Second-order bounds on the occupation of π₄ in 1H-1,2,4-triazole

1H-1,2,4-Triazole, C₂H₃N₃, is the planar ring NH–N–CH–N–CH, numbered 1 to 5 in that order. The ring atoms lie on a circle in the yz plane, with z pointing from its centre to N1 and numbers increasing from +z towards +y, and outside bonds are radial. It has N1–N2 = 1.33, N2–C3 = 1.32, C3–N4 = 1.36, N4–C5 = 1.31, C5–N1 = 1.37, N–H = 1.01 and C–H = 1.09 Å. Ĥ is the Coulomb Hamiltonian of 6 π electrons (30 more are frozen) in 5 orbitals: π₁² π₂² π₃² of Hartree–Fock (RHF) in cc-pVDZ, and the 2 virtual π combinations closest to the STO-3G space. Its rounded integrals define a finite-basis problem, not the continuum one. Energies are in Eh, with totals counted from E(RHF) = −240.814 Eh. The Fock levels are π₁ −0.632 (39% on N1), π₂ −0.413 (46% on N4), π₃ −0.366 (37% on N2), π₄ 0.245 (34% on C5) and π₅ 0.326 (37% on C3). Percentages are uncertified weights of orbitals on atoms and, below, of vectors in excitations i → a of the RHF determinant (only the largest are listed).

ψ is the lowest of 50 ¹A′ states (in Cs), and A is the occupation of π₄, the number of electrons in that orbital. Operators are projected on these states. Enclose ⟨A⟩ in ψ with a width quadratic in the error of the trial states φ: the normalized Møller–Plesset wavefunctions through a given order. A sharp floor under the second level may be used. Bounds are rounded outwards. Widths are taken from the printed bounds; other table entries, intermediate steps and diagnostics use unrounded values.

As exceptions, shares of the width and ratios quoted in the text come from the printed numbers. The bound s on the sine of φ's angle to ψ is rounded up.

The one-electron matrix of A has the rounded eigenvalues 0 (×4), 1. Filling the unrounded ones from either end with 3 pairs gives A₋ = 0 ≤ A ≤ A₊ = 2. The second ¹A′ level (42% π₂ → π₄), rounded down, is β = 0.270. A verified Cholesky factorization of Ĥ − β plus a rank-one term proves that only ψ lies below it (this step needs the whole matrix, and is not timed below). Let E and a be the means in φ, r = (Ĥ − E)φ, σ = ‖r‖ and f = (A − a)φ. By Temple and Eckart, the sine of φ's angle to ψ is at most s = σ/√(σ² + (β − E)²).

For x ⊥ φ, subtracting [Ĥ, |x⟩⟨φ| − |φ⟩⟨x|] from A leaves ⟨A⟩ unchanged since ψ is an eigenstate (the hypervirial theorem). In φ, the mean becomes a′ = a − 2⟨r, x⟩ and the spread ρ = ‖f − Kx‖, where K is Ĥ − E projected off φ. Splitting ψ along and across φ then puts ⟨A⟩ between a′ ∓ 2sρ + s²(A∓ − a′ ∓ 2σ‖x‖), and solving Kx ≈ f removes the term linear in s.

Order 4 has E = −0.0539 and σ = 0.009682, so s = 0.009682/√(0.009682² + 0.3239²) ≈ 0.0299. It has a = 0.06686, ‖f‖ = 0.3277 and ⟨r, f⟩ = −0.00136. On f, K has mean 0.84202 and root mean square 0.87624, so the best multiple is x = (0.84202/0.87624²) f = 1.10 f, with ρ = 0.3277×√(1 − (0.84202/0.87624)²) ≈ 0.0907. With x minimizing ρ among m vectors f, Kf, …:
m | ms | ρ | ‖x‖ | a′ | 2sρ | lower | upper
0 | – | 0.328 | 0 | 0.06686 | 0.0196 | 0.047 | 0.089
1 | 0.2 | 0.0907 | 0.359 | 0.06984 | 0.00542 | 0.064 | 0.077
2 | 0.7 | 0.0330 | 0.419 | 0.07088 | 0.00197 | 0.0688 | 0.0746
4 | 1 | 0.00735 | 0.437 | 0.07118 | 0.000439 | 0.0706 | 0.0734
8 | 2 | 0.000368 | 0.440 | 0.07122 | 2.20×10⁻⁵ | 0.0711 | 0.0730
16 | 2 | 3.48×10⁻⁷ | 0.440 | 0.07121 | 2.08×10⁻⁸ | 0.0711 | 0.0730

At m = 8 the bounds are 0.07122 − 2.20×10⁻⁵ − 0.000893×(0.071 + 0.0085) and 0.07122 + 2.20×10⁻⁵ + 0.000893×(1.929 + 0.0085). The two terms in ρ are then 2.3% of the width, against 93% at m = 0. The last x is 64% π₃² → π₄², 7.0% π₁ π₃ → π₄ π₅ and 6.8% π₂ π₃ → π₄ π₅, and its largest contributions to a′ − a are 0.0017 (π₃² → π₄²), 0.00060 (π₁ π₃ → π₄ π₅) and 0.00059 (π₂ π₃ → π₄ π₅).

Diagonalization gives 0.0713942, from which these errors are counted. Each row uses the first m within 15% of its best width, and the last column divides its width by 0.0714, the distance from RHF's 0 to the uncertified true 0.0714 (A₋ or A₊ marks a bound no better than that):
φ | dimension | σ | s | error of a | of the last a′ | width at m = 0 | m used | lower | upper | relative width
RHF | 1 | 0.218 | 0.629 | −0.071 | −0.071 | 0.80 | 0 | A₋ | 0.80 | 11
order 1 | 28 | 0.0880 | 0.270 | −0.045 | −0.013 | 0.29 | 4 | 0.04 | 0.21 | 2.4
order 2 | 50 | 0.0408 | 0.126 | −0.022 | −0.0030 | 0.16 | 4 | 0.064 | 0.102 | 0.53
order 3 | 50 | 0.0197 | 0.0609 | −0.010 | −0.00073 | 0.085 | 8 | 0.0702 | 0.0780 | 0.11
order 4 | 50 | 0.00968 | 0.0299 | −0.0045 | −0.00018 | 0.042 | 8 | 0.0711 | 0.0730 | 0.027
order 6 | 50 | 0.00232 | 0.00716 | −0.00081 | −1.1×10⁻⁵ | 0.0098 | 8 | 0.07137 | 0.07149 | 0.0017
order 8 | 50 | 0.000526 | 0.00163 | −0.00013 | −5.5×10⁻⁷ | 0.0023 | 16 | 0.0713934 | 0.0713988 | 7.6×10⁻⁵

For RHF the commutator gains less than 15%. From order 1 to order 8, s falls 170-fold, the plain width 130-fold and the corrected one 31000-fold. The largest changes of occupation from RHF are π₁ −0.021, π₂ −0.037, π₃ −0.067, π₄ +0.071 and π₅ +0.054 (uncertified).